Certified bond orders and spin correlations of an acyclic C₁₂H₁₄ non-Kekulé diradical in the Hubbard model

The molecule is C₁₂H₁₄, with the SMILES [CH2]C(=C)C=CC=CC=CC([CH2])=C. Its 12 carbons, numbered in that order, have one π orbital each, and the 11 bonds are 1–2–3, 4–5–…–11, 2–4 and 10–12. The Hamiltonian is H = −t Σ hᵢⱼ + U Σ nᵢ↑nᵢ↓, where hᵢⱼ = Σσ (c†ᵢσ cⱼσ + h.c.) hops along a bond. Here t = 1 and U = 6, so energies are in units of t.

Consider the lowest state of this finite lattice model with 12 π electrons and total spin S = Sᶻ = 0, or the equal mixture if there are several. We bound its expectation values of 11 local operators X, such as h₄₅, n₁↑n₁↓ and S₄·S₅. A bond's order is ⟨hᵢⱼ⟩/2.

Bounds are rounded outwards (lower ones down, upper ones up). Ratios and percentages come from the printed numbers.

The Hückel levels are ±2, ±1.879, ±1.532, ±1, ±0.347 and 0 (twice), so 12 free electrons leave an open shell, with two in the two orbitals at 0. A Lanczos vector of spin 0 over 853,776 determinants shows that the lowest singlet has ⟨H⟩ ≤ −4.5355, against −3.5543 for the best determinant found, a correlation energy of 0.9812. So that singlet's ⟨X⟩ lies between the least and greatest values over all moments that obey its ceiling on ⟨H⟩, make ⟨A†B⟩ a positive semidefinite matrix, and have ⟨A†Z⟩ = 0 for Z = Σnᵢ − 12 and the total Sᶻ and S⁺. They are also invariant under spin rotations, particle–hole conjugation and the eight permutations of the atoms that preserve H. A and B run over 1, cᵢσ, nᵢ, nᵢ↑nᵢ↓, cᵢ↑cᵢ↓ and the spins Sᵢ and the families below, together with adjoints, spin-rotated images and i ↔ j.

level | added | moments | ⟨H⟩ ≥ | room under the ceiling | room/correlation energy | seconds for all X
1 | nᵢ↓cᵢ↑ on the 12 atoms | 160 | −5.7824 | 1.2469 | 127% | 1.5
2 | Sᶻᵢcⱼ↑ + S⁻ᵢcⱼ↓ on the 11 bonds; Sᶻᵢcₖ↑ + S⁻ᵢcₖ↓ on the 12 pairs i, k two bonds apart | 453 | −4.7547 | 0.2192 | 22% | 4.8
3 | nᵢcⱼ↑ on the 11 bonds; S⁺ᵢcⱼ↓ on the 11 bonds; c†c and cc on all 66 pairs (the D, Q and G conditions); three-site density matrices, ρ ⪰ 0 on the 12 connected triples | 1481 | −4.6879 | 0.1524 | 16% | 77
4 | stationarity conditions, ⟨[H, A†B]⟩ = 0, true of any eigenstate, for A and B of the form cᵢ↑ or nᵢ↓cᵢ↑ | 1491 | −4.6811 | 0.1456 | 15% | 83

Each end of each interval on ⟨X⟩ has its own verified certificate.

X | level 1 | level 2 | level 3 | level 4 | symmetry-averaged trial state
h₁₂ | [0.20, 1.33] | [0.47, 1.01] | [0.525, 0.970] | [0.618, 0.825] | 0.781
h₂₄ | [−0.20, 1.58] | [0.25, 1.10] | [0.295, 1.008] | [0.374, 0.895] | 0.562
h₄₅ | [−0.14, 1.70] | [0.46, 1.32] | [0.522, 1.252] | [0.633, 1.088] | 0.921
h₅₆ | [−0.16, 1.70] | [0.30, 1.20] | [0.349, 1.107] | [0.433, 0.988] | 0.645
h₆₇ | [−0.60, 1.88] | [0.29, 1.43] | [0.380, 1.340] | [0.520, 1.108] | 0.894
h₄₅ − h₂₄ | [−1.31, 1.50] | [−0.45, 0.90] | [−0.330, 0.811] | [−0.167, 0.657] | 0.359
n₁↑n₁↓ | [0.001, 0.097] | [0.012, 0.059] | [0.0149, 0.0538] | [0.0248, 0.0382] | 0.0316
n₂↑n₂↓ | [0.01, 0.22] | [0.039, 0.122] | [0.0443, 0.1144] | [0.0699, 0.0892] | 0.0747
S₁·S₃ | [−0.75, 0.75] | [−0.31, 0.24] | [−0.116, 0.236] | [−0.103, 0.226] | 0.219
S₂·S₄ | [−0.73, 0.73] | [−0.51, 0.02] | [−0.464, −0.028] | [−0.444, −0.034] | −0.202
S₄·S₅ | [−0.75, 0.75] | [−0.65, −0.16] | [−0.629, −0.233] | [−0.613, −0.255] | −0.495

No level proves that bond 4–5 has a higher order than 2–4 or that the spins on atoms 1 and 3 are ferromagnetically correlated, as in the trial state. Subtracting level 4's intervals of h₄₅ and h₂₄ would give [−0.262, 0.714], 1.18 times as wide as bounding the difference itself. Stationarity narrows the intervals by 6% for S₂·S₄ up to 72% for n₂↑n₂↓.

A worse trial state raises the ceiling. At level 3 the interval for h₂₄ then grows like this:

ceiling raised by | room | interval | width/√room
0 | 0.1524 | [0.295, 1.008] | 1.8
0.2 | 0.3524 | [0.126, 1.188] | 1.8
0.5 | 0.6524 | [−0.038, 1.369] | 1.7
2 | 2.1524 | [−0.535, 1.810] | 1.6

From the first row to the third, the width goes as the room to the power 0.47, near the ½ expected if the least energy at fixed ⟨X⟩ is quadratic in ⟨X⟩.